Casimir bounds for spins 1/2 on a centred wheel with 10 spokes

All 11 sites have spin s = 1/2. H = Σ J Sᵢ·Sⱼ over 20 bonds:
J = 2 on 1–11, 2–11, 3–11, 4–11, 5–11, 6–11, 7–11, 8–11, 9–11, 10–11
J = 1 on 1–2, 1–10, 2–3, 3–4, 4–5, 5–6, 6–7, 7–8, 8–9, 9–10
Bound E₀, the lowest of its 2048 energies, by splitting H into solvable pieces.

Bounds are rounded outwards (lower ones down, upper ones up). Gaps, the slack and its shares come from the printed numbers.

If H is a sum of pieces, E₀ is at least the sum of their lowest eigenvalues. S(A) sums the spins on the sites A, so S(A)² = Σ s(s+1) + 2Σ Sᵢ·Sⱼ. Two such spins of sizes a and b, coupled to c (written a ⊗ b → c), have S(A)·S(B) = [c(c+1) − a(a+1) − b(b+1)]/2. Images are under the 20 symmetries generated by (2 10)(3 9)(4 8)(5 7) and (1 2 3 4 5 6 7 8 9 10).

Minimizing each bond, E₀ ≥ −10×(1/2)×(1/2 + 1) − 10×2×(1/2)×(1/2 + 1) = −22.5. That would need S₁₁·S(1…10) = −10×0.75 = −7.5, below its minimum −3.

A star is a site with some of its neighbours. A linear program shares the couplings among stars:
  1.5 S₁₁·S(1…10) ≥ −1.5×(1/2)×(5 + 1) = −4.5
  0.5 S₁·S(2,10,11) ≥ −0.5×(1/2)×(3/2 + 1) = −0.625 [10 images]
Pairs in several pieces get their full J: 2×0.5 = 1 on 1–2; 1.5 + 0.5 = 2 on 1–11 (and pairs equivalent by symmetry). So E₀ ≥ −4.5 − 10×0.625 = −10.75. No weights do better: ⟨Sᵢ·Sⱼ⟩ = −0.475 on 1–2, 1–10, 2–3, 3–4, 4–5, 5–6, 6–7, 7–8, 8–9, 9–10; −0.3 on 1–11, 2–11, 3–11, 4–11, 5–11, 6–11, 7–11, 8–11, 9–11, 10–11 obeys all such inequalities at this energy. But it makes S(1,2,11)² = 2.25 + 2×(−0.475 − 2×0.3) = 0.1, below its minimum 0.75.

Adding triangles:
  0.5 S(1,2,11)² ≥ 0.5×(1/2)×(3/2) = 0.375 [10 images]
Pairs in several pieces get their full J: 2×1 = 2 on 1–11 (and pairs equivalent by symmetry). Subtract the squares' s(s+1) terms, 15×0.75 = 11.25. So E₀ ≥ 10×0.375 − 11.25 = −7.5. Bicliques such as S(1,3)·S(2,11) gain nothing.

Any state's mean energy bounds E₀ from above. A collinear state with 2, 4, 6, 8, 10 down frustrates 1–11, 3–11, 5–11, 7–11, 9–11 and gives −5×0.5 − 10×0.25 + 5×0.5 = −2.5. In a coupled state Sᵢ acts as gᵢS(A) (projection theorem), with g = 1 at first. Joining A to B adds the energy K times the product S(A)·S(B), where K = Σ J gᵢgⱼ over the bonds between them:
  Align S(2,10) to 1: g = 1/2.
  Align S(3,5) to 1: g = 1/2.
  Align S(7,9) to 1: g = 1/2.
  S(3,5) with S₄, 1 ⊗ 1/2 → 1/2: product (0.75 − 2 − 0.75)/2 = −1, K = 2×1×(1/2) = 1, energy −1; g scales by (2 − 1)/0.75 = 4/3 and −1/3.
  S(7,9) with S₈, 1 ⊗ 1/2 → 1/2: product (0.75 − 2 − 0.75)/2 = −1, K = 2×1×(1/2) = 1, energy −1; g scales by (2 − 1)/0.75 = 4/3 and −1/3.
  S₁ with S(2,10), 1/2 ⊗ 1 → 1/2: product (0.75 − 0.75 − 2)/2 = −1, K = 2×1×(1/2) = 1, energy −1; g scales by (0.75 − 1)/0.75 = −1/3 and 4/3.
  S(3,4,5) with S(7,8,9), 1/2 ⊗ 1/2 → 1: product (2 − 0.75 − 0.75)/2 = 0.25, K = 0, energy 0; g scales by 1/2 and 1/2.
  S(1,2,10) with S₆, 1/2 ⊗ 1/2 → 1: product (2 − 0.75 − 0.75)/2 = 0.25, K = 0, energy 0; g scales by 1/2 and 1/2.
  S(1,2,6,10) with S(3,4,5,7,8,9), 1 ⊗ 1 → 1: product (2 − 2 − 2)/2 = −1, K = 2×1×(1/3)×(1/3) + 2×1×(1/3)×(1/2) = 5/9, energy −5/9; g scales by 1/2 and 1/2.
  S(1…10) with S₁₁, 1 ⊗ 1/2 → 1/2: product (0.75 − 2 − 0.75)/2 = −1, K = 3×2×(−1/12) + 6×2×(1/6) + 2×(1/4) = 2, energy −2.
So E₀ ≤ −3×1 − 5/9 − 2 = −50/9, with S = 1/2.

method | certified E₀ | relative gap to −6.0922
20 bonds | ≥ −22.5000 | 269%
+ 1053 stars | ≥ −10.7500 | 76%
+ 10 triangles | ≥ −7.5000 | 23%
+ 10 bicliques | ≥ −7.5000 | 23%
+ mixtures of S(A)², S(B)², S(A)·S(B) on pairs, ≤ 6 connected sites, stars or bicliques (<0.1 s) | ≥ −7.3405 | 20%
SDP, ⟨O†O⟩ ≥ 0 for O linear in the spins (6 moments, <0.1 s) | ≥ −11.2501 | 85%
SDP, O quadratic (72 moments, <0.1 s) | ≥ −6.3009 | 3.4%
collinear | ≤ −2.5000 | 59%
coupled | ≤ −5.5555 | 8.8%
diagonalization (blocks ≤ 165, <0.1 s) | −6.0923 to −6.0922 | 0

Uncertified ⟨Sᵢ·Sⱼ⟩, averaged over images, in the ground state (coupled state in brackets): −0.409 (−0.356) on 1–2, −0.100 (−0.100) on 1–11. The last split's slack, −6.0922 + 7.5 = 1.4078, divides among its pieces by how far their means in that state (from unrounded correlations) exceed their minima:
piece | mean | minimum | share with images
0.5 S(1,2,11)² | 0.516 | 0.375 | 100%

Diagonalization finds S = 1/2 for the ground state. It puts other total spins, led by 3/2, above −5.9760, so at least 0.1162 higher.